Relaxation rate of the Fredrickson–Andersen chain with a softened constraint

In equilibrium the sites of an infinite chain independently hold 0 or 1, with probabilities 4/5 and 1/5. Site i is redrawn at rate 1 if at least one of the sets {i − 1} and {i + 1} holds only 1's, and at rate 1/4 otherwise. Bound the generator's gap Δ.

All bounds are rounded outwards (lower ones down, upper ones up). The percentage width comes from the printed bounds, as does the percentage after “at least”, which is rounded down.

Minus the generator is H = Σhᵢ, where hᵢ = g(1 − average over site i), and the rate g depends on the context, which is written with a dot for that site. Comparison with independent sites gives Δ ≥ 1/4.

On 2 free sites (in parentheses) between fixed ones, the nonzero blocks of H are
0(00,01,10,11)0: [[2,−1,−1,0], [−4,8,0,−4], [−4,0,8,−4], [0,−16,−16,32]]/20, characteristic polynomial x(5x − 2)(10x² − 21x + 5), eigenvalues 0, (21 − √241)/20, 2/5, (21 + √241)/20
0(00,01,10,11)1 (and 1 more with this spectrum): [[5,−4,−1,0], [−16,20,0,−4], [−4,0,8,−4], [0,−16,−16,32]]/20, characteristic polynomial x(x − 1)(20x² − 45x + 13), eigenvalues 0, (45 − √985)/40, 1, (45 + √985)/40
1(00,01,10,11)1: [[2,−1,−1,0], [−4,5,0,−1], [−4,0,5,−1], [0,−4,−4,8]]/5, eigenvalues 0, 1 (×2), 2

On 3 free sites, the slowest blocks of H are
0(000,001,010,011,100,101,110,111)0: [[3,−1,−1,0,−1,0,0,0], [−4,9,0,−4,0,−1,0,0], [−4,0,12,−4,0,0,−4,0], [0,−16,−16,36,0,0,0,−4], [−4,0,0,0,9,−1,−4,0], [0,−4,0,0,−4,12,0,−4], [0,0,−16,0,−16,0,36,−4], [0,0,0,−16,0,−16,−16,48]]/20, eigenvalues 0, 0.286, (45 − √985)/40, 0.461, 0.631, …
0(000,001,010,011,100,101,110,111)1 (and 1 more with this spectrum): [[6,−4,−1,0,−1,0,0,0], [−16,21,0,−4,0,−1,0,0], [−4,0,12,−4,0,0,−4,0], [0,−16,−16,36,0,0,0,−4], [−4,0,0,0,12,−4,−4,0], [0,−4,0,0,−16,24,0,−4], [0,0,−16,0,−16,0,36,−4], [0,0,0,−16,0,−16,−16,48]]/20, eigenvalues 0, 0.310, 0.450, 1, 1.34, …

A short certificate, checked exactly, is M = {h₁,h₂} + ΣᵢΣ_P aᵢ(P) g(P) Pᵢ ≥ 0, where h = Σg(P) P, with one projector P for each context:
context | g | a₁, a₂ | g − Σa
0·0 | 1/4 | 0, 0 | 0.25
0·1 | 1 | 0.6, 0.15 | 0.25
1·0 | 1 | 0.1, 0.65 | 0.25
1·1 | 1 | 0.4, 0.35 | 0.25
The anticommutators have total weight 1 at distance 1, as in H², and farther terms commute and have products ≥ 0. So the translates of M add up to at most H² − 0.25H, and Δ ≥ 0.25.

Upper bounds. A test function Σₓe^(ikx)uₓ gives Δ ≤ f/S, its Dirichlet form over its variance, per site. Below, [w] is 1 where the string w occurs and 0 elsewhere. For u = [000] at k = 0, f sums probability × rate × |change|² over one direction of each move that contributes: 00(1→0)00 256/3125 × 1/5 × 9; 00(1→0)01 64/3125 × 1/5 × 4; 00(1→0)1 16/625 × 4/5 × 1; 10(1→0)00 64/3125 × 1/5 × 4; 10(1→0)01 16/3125 × 1/5 × 1; 1(1→0)00 16/625 × 4/5 × 1. S is the Fourier sum of the covariances at all distances, and both come from unrounded values. The best few distinct bounds from each length of string, with k the best multiple of π/2 or π/3 for each u:
u | mean | covariance at distance 0, 1, … | k | S | f | Δ ≤
[0] | 4/5 | 4/25 | 0 | 4/25 | 52/625 | 13/25
[00] | 16/25 | 144/625, 64/625 | 0 | 272/625 | 96/625 | 6/17
[01] | 4/25 | 84/625, −16/625 | 0 | 52/625 | 4/125 | 5/13
[000] | 64/125 | 0.250, 0.147, 0.0655 | 0 | 2112/3125 | 3472/15625 | 217/660
[001] | 16/125 | 0.112, −256/15625, −256/15625 | π/3 | 1744/15625 | 944/15625 | 59/109
[0000] | 256/625 | 0.242, 0.160, 0.0944, 0.0419 | 0 | 0.834 | 0.278 | 0.334
[00000] | 1024/3125 | 0.220, 0.155, 0.102, 0.0604, … | 0 | 0.909 | 0.316 | 0.348
[000000] | 0.262 | 0.193, 0.141, 0.0991, 0.0655, … | 0 | 0.916 | 0.337 | 0.368
Optimizing u on 2, 3, 7, 9 sites (2, 4, 64, 256 parameters, 0.4 s) gives Δ ≤ 0.327, 0.31526, 0.314282, 0.314282 at k = 0.

Lower bounds. Let εₘ be the least nonzero level of m consecutive terms with the worst fixed boundary. Terms more than 1 apart commute, so their products are ≥ 0, and ‖h‖ ≤ 1. Squaring the block and adding its translates, as Knabe did, then gives Δ ≥ (mεₘ − 1)/(m − 1). Gosset and Mozgunov's weights j(m + 1 − j) on the terms give (75/77)(ε₈ − 1/15) at m = 8. More flexibly, a semidefinite program makes Σᵢⱼhᵢhⱼ/(m − |i − j|) − γΣhᵢ/m + Y⊗1 − 1⊗Y ≥ 0 on the block, where Y acts on the excited states of m − 1 terms, within each class of strings that they connect. Over all translates Y cancels and only distant products are missing, so H² ≥ γH and Δ ≥ γ.
m | largest matrix | εₘ ≥ | that boundary | Knabe | Gosset–Mozgunov | unknowns in Y | γ | seconds
2 | 4 | 0.2737 | 0…0 | none | none | 4 | 0.263 | 0.01
3 | 8 | 0.2860 | 0…0 | none | none | 24 | 0.3123 | 0.02
4 | 16 | 0.2919 | 0…0 | 0.0558 | 0.109 | 112 | 0.31412 | 0.03
5 | 32 | 0.2950 | 0…0 | 0.118 | 0.166 | 480 | 0.314267 | 0.1
6 | 64 | 0.2968 | 0…0 | 0.156 | 0.196 | – | not run | <0.01
7 | 128 | 0.2979 | 0…0 | 0.180 | 0.214 | – | not run | 0.03
8 | 256 | 0.2986 | 0…0 | 0.1984 | 0.225 | – | not run | 0.1

What mattered at m = 5. Each version of that inequality is limited by a worst block state (uncertified), whose products at distance 0, 1, … add up to about the best γ, in units of its energy. With Y = 0 it has 35, 12, 6, 12, 35% of its energy on successive terms, whereas Y forces equal shares.
version | % of its energy in the leading contexts | products by distance | γ
Y = 0 | 0·0: 88.1, 0·1: 5.4, 1·0: 5.4, 1·1: 1.1 | 0.339, −0.054, 0.006, 0.0001, ≈0 | 0.291
no products beyond distance 1 | 0·0: 91, 0·1: 4, 1·0: 4, 1·1: 1 | 0.315, −0.023 | 0.292
full | 0·0: 89, 0·1: 5, 1·0: 5, 1·1: 1 | 0.327, −0.031, 0.017, 0.001, 0.0001 | 0.314267

So 0.314267 ≤ Δ ≤ 0.314282, a width of 0.0048% of the upper bound. The level ε₈ ≤ 0.2987, with 26, 14, 6, 4, 4, 6, 14, 26% of its energy on successive terms, lies at least 4.9% below Δ: the ends put it inside the bulk gap.